Is there a complete gap above band 2 of a rhombohedral lattice with space group R3̄c?

An atom in the infinite continuum has H = −∇² + V with

V = 1.5 [cos(x − 2z) + cos(y + 2z) + cos(x − y + 2z)] + 0.6 [sin(2x − y) − sin(x − 2y) − sin(x + y)] sin 3z.

The coordinates are the phases bᵢ·r of the conventional cell's reciprocal basis, so ∇² = ∂x² + ∂x∂y + ∂y² + 0.25∂z², with energies in units of ħ²b₁²/2m. Reciprocal vectors G = (h, j, l) have integer entries with j + l − h divisible by 3, and |G|² = h² + hj + j² + 0.25l². Bound Δ = min E₃(k) − max E₂(k), over the whole Brillouin zone of the primitive cell. Γ is the point k = 0.

Bounds are rounded outwards (lower ones down, upper ones up), and squared distances are rounded up. Percentages and bounds on Δ come from the printed numbers, unless marked “before rounding” or “by slope”.

Term by term V ≥ −(1.5×3 + 0.6×3) = −6.3, and subdividing the cell proves V ≥ v = −4.51. Treated as separate oscillators (uncertified), the wells give Δ ≈ 2.1.

well at (in units of π) | per primitive cell | V | curvatures κ | quanta √(2κ) | lowest level
(0, 0, 1/2) | 2 | −4.50 | 2.25, 2.25, 4.50 | 2.12, 2.12, 3.00 | −0.88

Symmetry and time reversal leave 1/12 of the zone, a polyhedron with corners (5/12, 5/12, 0), (0, 0, 3/2), (0, 0, −3/2), (3/4, 0, −1/2), (1/4, 0, 3/2), (1/4, 0, −3/2), (2/3, 1/6, −1/2), (1/6, 1/6, 3/2) and (1/6, 1/6, −3/2), where |k|² ≤ 31/48. Plane waves up to a cutoff give upper bounds. On the rest H(k) ≥ d(G) = (|G| − |k|max)² − 4.51. If every d exceeds 0.3, subtracting Σ V|G⟩⟨G|V/(d − 0.3) over them (Schur) gives a lower matrix, whose levels below 0.3 are lower bounds at every k. Where a coarse search puts the edges, the two matrices give:

G² up to | waves | least d | E₂ at Γ | E₃ at (0, 1/2, 1)
4.25 | 27 | (√5 − 0.804)² − 4.51 ≈ −2.5 | ≤ −0.90, no lower bound | ≤ 0.32, no lower bound
7.25 | 69 | (√8 − 0.804)² − 4.51 ≈ −0.4 | ≤ −1.16, no lower bound | ≤ −0.05, no lower bound
12 | 143 | (√13.25 − 0.804)² − 4.51 ≈ 3.5 | [−1.197, −1.178] | [−0.126, −0.095]
19.25 | 281 | (√20 − 0.804)² − 4.51 ≈ 8.9 | [−1.18309, −1.18278] | [−0.10596, −0.10525]

With 281 waves, the symmetry points and corners show that Δ ≤ −0.1 + 1.19 = 1.09:

k | levels for V = 0 | lower bands, roughly | E₂ | E₃
Γ | 0, 5/4 (×6) | −1.4 | [−1.19, −1.18] | [−0.02, −0.01]
(1/2, 0, 1/2) | 5/16 (×2), 21/16 (×4) | −1.3 | [−1.33, −1.32] | [0.17, 0.19]
(0, 1/2, 1) | 1/2 (×2), 3/4 (×2) | −1.3 | [−1.27, −1.26] | [−0.11, −0.10]
(0, 0, 3/2) | 9/16 (×2), 17/16 (×6) | −1.3 | [−1.31, −1.30] | [0.14, 0.15]
(5/12, 5/12, 0) | 25/48 (×3) | −1.3 | [−1.28, −1.27] | [−0.08, −0.07]
(3/4, 0, −1/2) | 5/8 (×3) | −1.3 | [−1.31, −1.29] | [−0.01, 0.00]
(2/3, 1/6, −1/2) | 31/48 (×4) | −1.3 | [−1.31, −1.30] | [−0.02, −0.01]

In between, use that H(k) − |k|² is affine in k. Cut the domain into seven cells and freeze the two lowest states of each centre. Their top Ritz value is at least E₂ and convex in k, so the corners prove E₂ ≤ −0.17:

corners (worst 6 cells) | top Ritz value there
(5/12, 5/12, 0), (0, 0, 3/2), (0, 0, −3/2), (1/4, 0, −3/2) | −1.05, −0.17, −0.82, −0.92
(5/12, 5/12, 0), (0, 0, 3/2), (3/4, 0, −1/2), (1/4, 0, −3/2) | −1.16, −0.35, −1.11, −0.67
(5/12, 5/12, 0), (0, 0, −3/2), (1/4, 0, −3/2), (1/6, 1/6, −3/2) | −0.75, −1.13, −1.22, −1.26
(5/12, 5/12, 0), (0, 0, 3/2), (1/4, 0, 3/2), (1/6, 1/6, 3/2) | −0.77, −1.12, −1.25, −1.26
(5/12, 5/12, 0), (0, 0, 3/2), (3/4, 0, −1/2), (1/4, 0, 3/2) | −1.09, −0.82, −0.86, −1.05
(5/12, 5/12, 0), (3/4, 0, −1/2), (2/3, 1/6, −1/2), (1/6, 1/6, −3/2) | −1.13, −1.22, −1.27, −0.92

For E₃, cut the domain afresh, and in each cell add to the lower matrix a large multiple of the projector on the centre's two lowest states. That has rank two, so the least eigenvalue μ is still at most E₃. For any point c, μ − |k − c|² is concave in k, so its least value at the corners bounds the whole cell. With rounded entries this gives E₃ ≥ −0.78:

corners (worst 6 cells) | μ there | c | squared distance to c | least difference
(5/12, 5/12, 0), (0, 0, 3/2), (3/4, 0, −1/2), (1/4, 0, −3/2) | −0.17, −0.29, −0.17, −0.08 | (0.11, 0, 0.14) | 0.41, 0.48, 0.52, 0.70 | −0.78
(5/12, 5/12, 0), (0, 0, 3/2), (0, 0, −3/2), (1/4, 0, −3/2) | −0.24, −0.18, 0.00, −0.06 | (0.12, 0, 0.08) | 0.39, 0.52, 0.64, 0.65 | −0.71
(5/12, 5/12, 0), (0, 0, 3/2), (3/4, 0, −1/2), (1/4, 0, 3/2) | −0.17, −0.18, −0.25, −0.11 | (0.39, 0, 0.46) | 0.24, 0.43, 0.36, 0.29 | −0.61
(5/12, 5/12, 0), (0, 0, 3/2), (1/4, 0, 3/2), (1/6, 1/6, 3/2) | −0.19, 0.01, −0.02, −0.03 | (0.25, 0.25, 0.61) | 0.18, 0.39, 0.27, 0.22 | −0.38
(5/12, 5/12, 0), (0, 0, −3/2), (1/4, 0, −3/2), (1/6, 1/6, −3/2) | −0.19, 0.03, −0.03, −0.02 | (0.25, 0.25, −0.6) | 0.18, 0.39, 0.27, 0.23 | −0.37
(5/12, 5/12, 0), (3/4, 0, −1/2), (1/4, 0, −3/2), (1/6, 1/6, −3/2) | −0.12, −0.05, −0.06, −0.04 | (0.34, 0.22, −0.7) | 0.19, 0.14, 0.24, 0.21 | −0.31

Conversely, E₂ ≥ −1.18309 at Γ and E₃ ≤ −0.10525 at (0, 1/2, 1), so Δ ≤ 1.07784. The slack is the distance to that, as a share of its size. Now bisect the worst cell repeatedly, each half keeping its parent's bound if that is better. Here the corner values and distances aren't rounded. For comparison, the last column uses only that √(E + 4.51) has slope at most 1 in k, with at least as many cells.

cells | max E₂ ≤ | min E₃ ≥ | Δ ≥ | slack | time | Δ ≥, by slope
7 + 7 | −0.17 | −0.77 | −0.60 | 156% | 0.4 s | −6.42
40 + 40 | −1.04 | −0.23 | 0.81 | 25% | 3.6 s | −2.08
200 + 200 | −1.1748 | −0.1068 | 1.0680 | 0.91% | 20 s | −0.50
800 + 200 | −1.1827 | −0.1068 | 1.0759 | 0.18% | 31 s | 0.23

So 1.0759 ≤ Δ ≤ 1.07784, and the gap is complete. Before rounding, the cutoff's uncertainty in the two levels behind the upper bound makes up 57% of this interval. The cells that could still hold the edges are too spread out to locate them. The oscillator estimate is about 1.9 to 2.0 times the gap.

The same proof at other depths gives:

V scaled by | max E₂ | min E₃ | Δ
0.25 | [0.77, 0.78] | [0.59, 0.60] | [−0.19, −0.17]
0.5 | [0.17, 0.18] | [0.51, 0.52] | [0.33, 0.35]
0.75 | [−0.49, −0.47] | [0.24, 0.25] | [0.71, 0.74]
1 | [−1.18309, −1.1827] | [−0.1068, −0.10525] | [1.0759, 1.07784]

The gap opens between 0.25 and 0.5 times this depth.